Weighted clusters for the spin-1 bilinear-biquadratic model on a bond-depleted body-centred cubic lattice, J = (0.5, 1, 0.5), b = −1

Spins 1 sit on an infinite body-centred cubic lattice with 1/4 of its bonds removed. Its 3D cell has four sites (A1 to A4), and A4(−1,−1,0) is A4 shifted by (−1,−1,0) cells. Each cell's twelve bonds form three symmetry classes:
class 1, J₁ = 0.5: A1–A4, A1–A4(−1,−1,0), A2–A3, A2–A3(−1,−1,0) (making chains)
class 2, J₂ = 1: A1–A2, A1–A2(−1,−1,0), A3–A4(0,0,−1), A3–A4(1,1,−1) (making chains)
class 3, J₃ = 0.5: A1–A1(1,0,0), A2–A2(1,0,0), A3–A3(0,1,0), A4–A4(0,1,0) (making chains)
H = Σ J [Sᵢ·Sⱼ + b (Sᵢ·Sⱼ)²] counts each bond once, with b = −1 and ħ = 1. Bound the ground-state energy per site, e.

Bounds are rounded outwards (lower ones down, upper ones up). Unless stated otherwise, gaps and percentages come from the printed numbers.

Let c₁, c₂, c₃ be the means of ⟨S·S⟩ over each class and q₁, q₂, q₃ those of ⟨(S·S)²⟩ over each class. Then e = 0.5 c₁ + c₂ + 0.5 c₃ − 0.5 q₁ − q₂ − 0.5 q₃. One bond has S·S = −2, −1, 1 at total spin 0, 1, 2, with levels −3, −1, 0 in classes 1 and 3; −6, −2, 0 in class 2. Term by term, e ≥ −2 × 3 − 6 = −12.0000.

Any state bounds e from above. These repeat a unit along the given cell vectors, perhaps with commuting or disjoint gates on top, so that interval arithmetic can evaluate them on the infinite lattice.
optimized unit | repeated by | e ≤
eight unentangled spins | (1,1,0) (1,−1,0) (0,0,1) | −6 + 10⁻⁶
two 8-site clusters | (2,2,0) (1,1,−1) (1,−1,0) | −6.3348
two 8-site clusters joined by four 3-site and one 2-site gate | (2,2,0) (1,−1,0) (0,0,1) | −6.4400

For Anderson's cluster bound, spread one cell's total couplings, 2 for c₁, 4 for c₂, 2 for c₃, −2 for q₁, −4 for q₂ and −2 for q₃, over the matching terms in a cluster, to make an operator W. Averaged over its symmetry copies, ⟨W⟩ = 4e in the ground state, so e ≥ λ/4 for its lowest eigenvalue λ. The weights can be tuned, and other terms added with weights that cancel over equivalent places, since neither changes that average. These are four of 28 clusters tried with tuned weights, each the best trade-off of bound and simplicity in its size range, except III, picked as a weaker contrast:
I, A1 with its six neighbours: A1, A1(1,0,0), A1(−1,0,0), A2, A2(−1,−1,0), A4, A4(−1,−1,0)
II, A1 with its six neighbours and one further site: A1, A4, A4(−1,−1,0), A3(−1,−1,1), A1(1,0,0), A1(−1,0,0), A2, A2(−1,−1,0)
III, a square with four of its 16 neighbours: A1, A4, A4(0,−1,0), A1(1,0,0), A2, A2(0,−1,0), A3(0,−1,1), A3(−1,−1,1)
IV, A1 with its six neighbours and three further sites: A1, A4, A4(−1,−1,0), A3(−1,−1,1), A1(1,0,0), A1(−1,0,0), A2, A2(−1,−1,0), A1(1,1,0), A1(−1,−1,0)

The table has certified lower bounds on e, with the number of free weights in brackets. The gap is from a row's best bound to the best trial state's energy, relative to 3.7733, that state's depth below the infinite-temperature energy −8/3.
cluster | sites | bonds by class | equal weights | tuned weights | added pair terms | added four-site terms | gap | seconds
I | 7 | 2+2+2 | −6.9556 | none free | −6.9484 (2) | none free | 13% | 0.1
II | 8 | 2+4+2 | −7.1358 | −6.9338 (2) | −6.8969 (6) | none free | 12% | 0.7
III | 8 | 2+4+2 | −7.9264 | none free | none free | none free | 39% | 0.1
IV | 10 | 4+6+2 | −7.4154 | −6.8921 (6) | −6.8831 (14) | not run | 12% | 28
On IV, tuned weights close 54% of the gap from −7.4154 and added pair terms 0.92%. The 7 sites of I beat the 8 of III by 0.978.

Number the sites of II from 1 to 8. Each row's terms share its weight evenly.
for | terms | equal weight | mean in a ground state of that W | tuned weight
c₁ | 1–2, 1–3 | 2 | −0.998 | 2
c₂ | 1–7, 1–8 | 2 | −1.131 | 4.1
c₂ | 2–4, 3–4 | 2 | −1.422 | −0.1
c₃ | 1–5, 1–6 | 2 | −1.131 | 2
q₁ | 1–2, 1–3 | −2 | 2.159 | −2
q₂ | 1–7, 1–8 | −2 | 2.292 | −3.5
q₂ | 2–4, 3–4 | −2 | 2.846 | −0.5
q₃ | 1–5, 1–6 | −2 | 2.292 | −2
Equal weights let q₂ be 2.292 on 1–7 but 2.846 on the equivalent 2–4. Tuning gives these two terms the weights −1.8 and −0.25, and both means become 2.546 in a mixture of the tuned W's lowest states. For total Sᶻ = 2, 3, 4, 5, 6, W's lowest levels are −27.7354, −27.7354, −27.7354, −27.2708, −27.2708, and no other sector goes below the least of them. With these rounded weights, interval Cholesky factorization proves W ≥ −27.7354, so e ≥ −6.9339. The table's −6.9338 comes from a separate certificate, with the weights tuned to seven decimals.

That optimum still tells apart operators that the lattice makes equivalent. Added terms equalize the sets (a) and (b) in turn, each the best of up to four tried, using two of the four further free weights.
set | added terms | mean just before its turn | weight
(a) | S·S on 1–4 | 0.862 | −2.8
(a) | S·S on 2–7, 3–8 | 0.932 | 2.8
(b) | S·S on 2–3 | 0.921 | −0.49
(b) | S·S on 7–8 | 0.962 | 0.49
The eight earlier weights are now 2, 3.98, 0.02, 2, −2, −3.16, −0.84, −2. With this rounding, W ≥ −27.5935, so e ≥ −6.8984, a gain of 0.0355. With unrounded weights, the two steps bring 94% and 6% of the gain. The table's −6.8969 comes from a separate certificate, with all six free weights tuned to seven decimals.

The best lower bound is the table's entry for IV with added pair terms, whose certificate isn't printed. So −6.8831 ≤ e ≤ −6.4400, which is 0.4400 to 0.8831 below the unentangled state's −6. Diagonalizing 12 sites with periods (1,2,0) (1,−1,0) (0,0,1) gives an uncertified −5.6316, which the upper bound rules out for the infinite lattice.
uncertified mean | optimum of cluster IV | best trial state | difference × coefficient in e
c₁ | −1.0222 | −0.8707 | 0.0758
c₂ | −1.2565 | −1.2227 | 0.0338
c₃ | −1.0474 | −0.9298 | 0.0588
q₁ | 2.1246 | 1.8999 | 0.1124
q₂ | 2.4584 | 2.3798 | 0.0786
q₃ | 2.1421 | 1.9748 | 0.0837
The last column adds up to 0.4431, which is cluster IV's gap.

Retuning cluster II, without added terms, at other values of b gives these bounds, beside some of its uncertified means:
b | e ≥ | q₁ | q₂ | q₃
−1.75 | −10.4411 | 2.09 | 2.60 | 2.11
−1.5 | −9.2680 | 2.09 | 2.59 | 2.11
−1.25 | −8.0985 | 2.09 | 2.57 | 2.11
−0.75 | −5.7755 | 2.09 | 2.52 | 2.11
−0.5 | −4.6259 | 2.09 | 2.48 | 2.10
0 | −2.3702 | 2.07 | 2.35 | 2.08
Used as a trial state at another b, the original ground state has energy e + (0.5 q₁ + q₂ + 0.5 q₃)(b + 1), which can't be below that row's bound. Since e ≤ −6.4400, b = 0 gives 0.5 q₁ + q₂ + 0.5 q₃ ≥ (−2.3702 + 6.4400)/1 ≥ 4.069 and b = −1.75 gives 0.5 q₁ + q₂ + 0.5 q₃ ≤ (−10.4411 + 6.4400)/(−0.75) ≤ 5.335.